Bose–Hubbard model on the two-sublattice square lattice at filling 1/2

Each site of the infinite two-sublattice square lattice (A and B sites alternate as on a chessboard) holds any number of bosons, n = b†b. An A site (1/2 of all) has 4 neighbours, and a B site has 4 neighbours.
H = −Σ_⟨ij⟩ K_ij + Σ u_i, with K_ij = b_i†b_j + h.c. and u = 4n(n − 1), to which B sites add 4n.
Bound e, the lowest energy per site at mean density ⟨n⟩ = 1/2.

Bounds and percentage ranges are rounded outwards (lower ends down, upper ends up). Gaps and other percentages come from the printed numbers.

Anderson's bound writes H as a sum of overlapping cluster Hamiltonians h, each at least its lowest level. Single bonds need no chemical potential here. Each h conserves N = Σ n, so small N can be diagonalized (levels at or near the minimum are rounded down, to certified floors). For the tail of large N, h is bounded by a sum of one-site floors, since ±K_ij ≤ n_i + n_j.
A bond, from A to B, has h = −K₁₂ + ¼u₁ + ¼u₂. On |0, 2⟩, |1, 1⟩, |2, 0⟩ it is [4, −√2, 0; −√2, 1, −√2; 0, −√2, 2]. For N = 0…2 the lowest levels are 0, −0.6181, −0.323. For whole n the floor is n² − 2n ≥ n − 2 on A and n² − n ≥ n − 1 on B, so h ≥ N − 3, which is at least 0 from N = 3 on. So e ≥ 2 × (−0.6181) ≥ −1.237.

For the star of bonds around a B site, let h be u − 0.14n at the centre, plus the mean of u − 0.14n − 4K over its 4 neighbours. For N = 0…7 the lowest levels are 0, −0.879, −1.48, −1.8067, −1.8057, −1.269, −0.231, 1.233. For whole n the floor is 4n² − 4.14n ≥ 1.2n − 1.34 on the centre and n² − 2.035n ≥ 1.2n − 2.47 on each of 4 tips, so h ≥ 1.2N − 11.22, which is at least −1.62 from N = 8 on. The stars add up to H with u replaced by u − 0.14n, so e ≥ 0.07 + 1/2 × (−1.8067) ≥ −0.834.

Trial states bound e from above. The best Gutzwiller product of one-site states that was found has probabilities P(0), P(1), … ≈ 0.362, 0.583, 0.054, 0.001, <0.001, … with |⟨b⟩| = 0.72 on A, and 0.712, 0.272, 0.016, <0.001, … with |⟨b⟩| = 0.54 on B. From its unrounded amplitudes, on-site energy 0.908 and hopping −1.556 give e ≤ −0.648. Products of clusters of 2 sites, holding 1/4 of the bonds, give −0.660. Those of 4 sites, holding 1/2 of the bonds, give −0.674.

In the table, a cluster's bonds first have equal weights within a class, each with its share of its ends. Then each u, n and bond gets its own weight. The chemical potential is optimized for every entry. Sectors up to the listed N are certified one by one, on symmetric states, which hold the lowest level by Perron–Frobenius. A double star is a bond and every bond that touches it. 'With all neighbours' adds every adjacent site, and all bonds among them. Gaps from the reweighted bounds to −0.674 are relative to T = 1.55, the size of the hopping energy in the cluster product.
clusters | sites | N ≤ | states in the largest sector | e ≥ (equal) | e ≥ (reweighted) | gap | seconds
bonds | 2 | 24 | 25 | −1.237 | −1.237 | 36% | 0.1
4-rings | 4 | 6 | 30 | −0.943 | −0.943 | 17% | 0.06
stars | 5, 5 | 8 | 53 | −0.856 | −0.834 | 10% | 0.2
two 4-rings on one bond | 6 | 9 | 1036 | −0.863 | −0.844 | 11% | 0.5
double stars | 8 | 14 | 8781 | −0.817 | −0.797 | 7.9% | 4
bonds with all neighbours | 8 | 11 | 16668 | −0.817 | −0.796 | 7.9% | 12

Once averaged over the lattice's symmetries, a state has the same ⟨n⟩, ⟨u⟩ and ⟨K⟩ throughout each class, and reweighting exploits that. The optimum of the equally weighted bonds with all neighbours has these uncertified averages:
part | averages | its best share of the class's u or K
α: 1 A site of degree 4 | ⟨n⟩ = 0.70, ⟨u⟩ = 0.30 | 0.46
β: 1 B site of degree 4 | ⟨n⟩ = 0.29, ⟨u⟩ = 1.26 | 0.84
γ: 2 B sites of degree 2 | ⟨n⟩ = 0.28, ⟨u⟩ = 1.21 | 0.13
δ: 1 B site of degree 1 | ⟨n⟩ = 0.24, ⟨u⟩ = 1.01 | 0.03
ε: 2 A sites of degree 2 | ⟨n⟩ = 0.73, ⟨u⟩ = 0.28 | 0.39
ζ: 1 A site of degree 1 | ⟨n⟩ = 0.75, ⟨u⟩ = 0.25 | 0.15
1 bond α–β | ⟨K⟩ = 0.75 | 0.26
2 bonds α–γ | ⟨K⟩ = 0.76 | 0.12
1 bond α–δ | ⟨K⟩ = 0.76 | 0.05
2 bonds β–ε | ⟨K⟩ = 0.77 | 0.36
1 bond β–ζ | ⟨K⟩ = 0.81 | 0.17
2 bonds γ–ε | ⟨K⟩ = 0.83 | 0.04
After reweighting, ⟨u⟩ = 0.32 on A sites, ⟨u⟩ = 1.26 on B sites and ⟨K⟩ = 0.79 on bonds. Leaving the weights of n, of u or of the bonds unoptimized gives −0.796, −0.804 or −0.815. With all weights free, also making equivalent sites agree on every P(n) up to n = 4 adds nothing visible. At the reweighted optimum (−0.796) the 8-site cluster has N = 4. Thus −0.796 ≤ e ≤ −0.674, and the Gutzwiller bound is too high by 1.6% to 9.6% of T.

With the hopping scaled by s, using reweighted double stars:
s | e ≥ | Gutzwiller e ≤ | its largest |⟨b⟩|
1/4 | −0.034 | 0.001 | <0.01
1/2 | −0.162 | −0.033 | 0.48
3/4 | −0.429 | −0.288 | 0.68
5/4 | −1.212 | −1.055 | 0.74
3/2 | −1.652 | −1.488 | 0.75
2 | −2.572 | −2.397 | 0.75
As e is concave in s, the true hopping energy at s = 1 is at least (−2.572 + 0.674)/1 = −1.898 and at most (−0.674 + 0.162)/0.5 = −1.024.